Ground-state bootstrap of two coupled Kerr oscillators with one-photon driving

Bosonic modes a and b have, with no cut-off on the number of quanta,
  H = a†²a² − a†a − 3(a† + a) + 0.5b†²b² − 3b†b − 0.25(a†b + b†a).
Bound its lowest eigenvalue E₀ on both sides.

Bounds, including derived ones, are rounded outwards (lower ones down, upper ones up). Widths and growth factors come from the printed numbers.

Means are taken in a ground state, averaged over complex conjugation, so they are real. The equations of motion are
  [a, H] = 2a†a² − a − 0.25b − 3
  [b, H] = b†b² − 0.25a − 3b
Stationarity, ⟨[O, H]⟩ = 0, gives
  O = a: 2⟨a†a²⟩ − ⟨a⟩ − 0.25⟨b⟩ − 3 = 0
  O = b: ⟨b†b²⟩ − 0.25⟨a⟩ − 3⟨b⟩ = 0
  O = a²: 4⟨a†a³⟩ − 0.5⟨ab⟩ − 6⟨a⟩ = 0
  O = a†b: −2⟨a†b†a²⟩ + ⟨b†²ab⟩ − 0.25⟨a†a⟩ − 2⟨b†a⟩ + 0.25⟨b†b⟩ + 3⟨b⟩ = 0
  O = ab: 2⟨a†a²b⟩ + ⟨b†ab²⟩ − 0.25⟨a²⟩ − 4⟨ab⟩ − 0.25⟨b²⟩ − 3⟨b⟩ = 0
No operator lowers the ground energy, so ⟨O†[H, O]⟩ ≥ 0:
  O = a: −2⟨a†²a²⟩ + ⟨a†a⟩ + 0.25⟨b†a⟩ + 3⟨a⟩ ≥ 0
  O = a†: 2⟨a†²a²⟩ + 3⟨a†a⟩ − 0.25⟨b†a⟩ − 3⟨a⟩ − 1 ≥ 0
  O = b: −⟨b†²b²⟩ + 0.25⟨b†a⟩ + 3⟨b†b⟩ ≥ 0
  O = b†: ⟨b†²b²⟩ − 0.25⟨b†a⟩ − ⟨b†b⟩ − 3 ≥ 0
  O = a†a: 0.25⟨b†a⟩ + 3⟨a⟩ ≥ 0
  O = a†b: 2⟨a†²b†a²b⟩ − ⟨a†b†²ab²⟩ + 0.25⟨a†b†a²⟩ + 6⟨a†b†ab⟩ − 0.25⟨b†²ab⟩ − ⟨b†²b²⟩ − 3⟨b†ab⟩ + 0.25⟨b†a⟩ + 2⟨b†b⟩ ≥ 0

For a short certificate, H equals −14.37 + v†Gv, where the positive pivots of G's Gaussian elimination show that it is a sum of squares:
  v = (b†b, a†a, b, a, b†, a†, 1), G = [0.5, 0, 0.1193, −0.0351, −0.1193, 0.0351, −1.821; 0, 1, −0.06144, 0.6272, 0.06144, −0.6272, −2.017; 0.1193, −0.06144, 0.08763, −0.1881, 0, −0.00215, −0.1881; −0.0351, 0.6272, −0.1881, 1.4926, 0.00215, 0, −2.874; −0.1193, 0.06144, 0, 0.00215, 0.05437, −0.0619, 0.3074; 0.0351, −0.6272, −0.00215, 0, −0.0619, 0.5414, 0.5012; −1.821, −2.017, −0.1881, −2.874, 0.3074, 0.5012, 13.77423], pivots ≈ 0.50, 1.0, 0.055, 0.74, 0.0015, 0.0026, 0.039
So E₀ ≥ −14.37.

By themselves, squares O†O with O above degree 2 add nothing, since their leading terms can't cancel. They count in the rows that impose both ⟨O†O⟩ ≥ 0 and ⟨O†[H, O]⟩ ≥ 0. The table has the least and greatest ⟨H⟩ that the constraints allow, for all O up to a degree, from exactly checked semidefinite duals. The width between them is relative to 1.89, the best upper bound's gain over the best coherent state, whose energy is about −12.290.

constraints | free moments | lower | upper | width | seconds
squares only | 37 | −14.193 | none | — | 0.06
both, degree 2 | 51 | −14.192 | −11.15 | 1.6 | 0.2
both, degree 3 | 120 | −14.1818 | −14.147 | 0.018 | 2
both, degree 4 | 228 | −14.1815 | −14.17957 | 0.0010 | 31

A trial state with 30 oscillator states a mode gives E₀ ≤ −14.1804. With constraints left out at degree 3, each bound's distance from the opposite end of the best interval, [−14.1815, −14.1804], grows by the factor in brackets:

restriction | lower | upper
O above degree 2 only annihilates | −14.1855 (×3.6) | −11.83 (×68)
O above degree 2 has at most one creation operator | −14.1849 (×3.2) | −12.40 (×52)
no O above degree 2 mixes modes | −14.1827 (×1.6) | −14.128 (×1.6)
⟨O†[H, O]⟩ ≥ 0 only to degree 2, stationarity kept | −14.1833 (×2.1) | −12.47 (×50)
⟨O†O⟩ only to degree 2 | −14.1861 (×4.1) | −14.119 (×1.8)

With ⟨H⟩ at most the trial state's energy, the constraints bound other means, beside uncertified values.

mean of | certified at degree 3 | an optimum with squares only
a†a | [2.00608, 2.00702] | 2.01
b†b | [3.632, 3.645] | 3.64
a†²a² | [2.9842, 2.9876] | 2.98
a† + a | [2.72397, 2.72477] | 2.72
a†² + a² | [3.0138, 3.0161] | 3.01
a†b + b†a | [4.456, 4.493] | 4.46
a†b† + ab | [4.054, 4.093] | 4.03
a†b†ab | [7.199, 7.223] | 7.21

The best coherent state, rounded to a = 1.3 and b = 1.8, gives E₀ ≤ −12.275. On the Fock states |1, 4⟩, |2, 3⟩, |2, 4⟩, |3, 3⟩, |3, 4⟩,
  H = [−7, −0.5√2, −3√2, 0, 0; −0.5√2, −6, 0, −3√3, 0; −3√2, 0, −6, −0.5√3, −3√3; 0, −3√3, −0.5√3, −3, 0; 0, 0, −3√3, 0, −3],
and the vector (0.81, 0.29, 1, 0.25, 0.55) gives E₀ ≤ −12.49. The ratio ⟨a†²a²⟩/⟨a†a⟩² is in [0.7408, 0.7424], so the number distribution is narrower than Poisson's. The variance of a + a† is in [0.6015, 0.6102], below the vacuum's 1. The covariance of a†a and b†b is negative, in [−0.117, −0.063].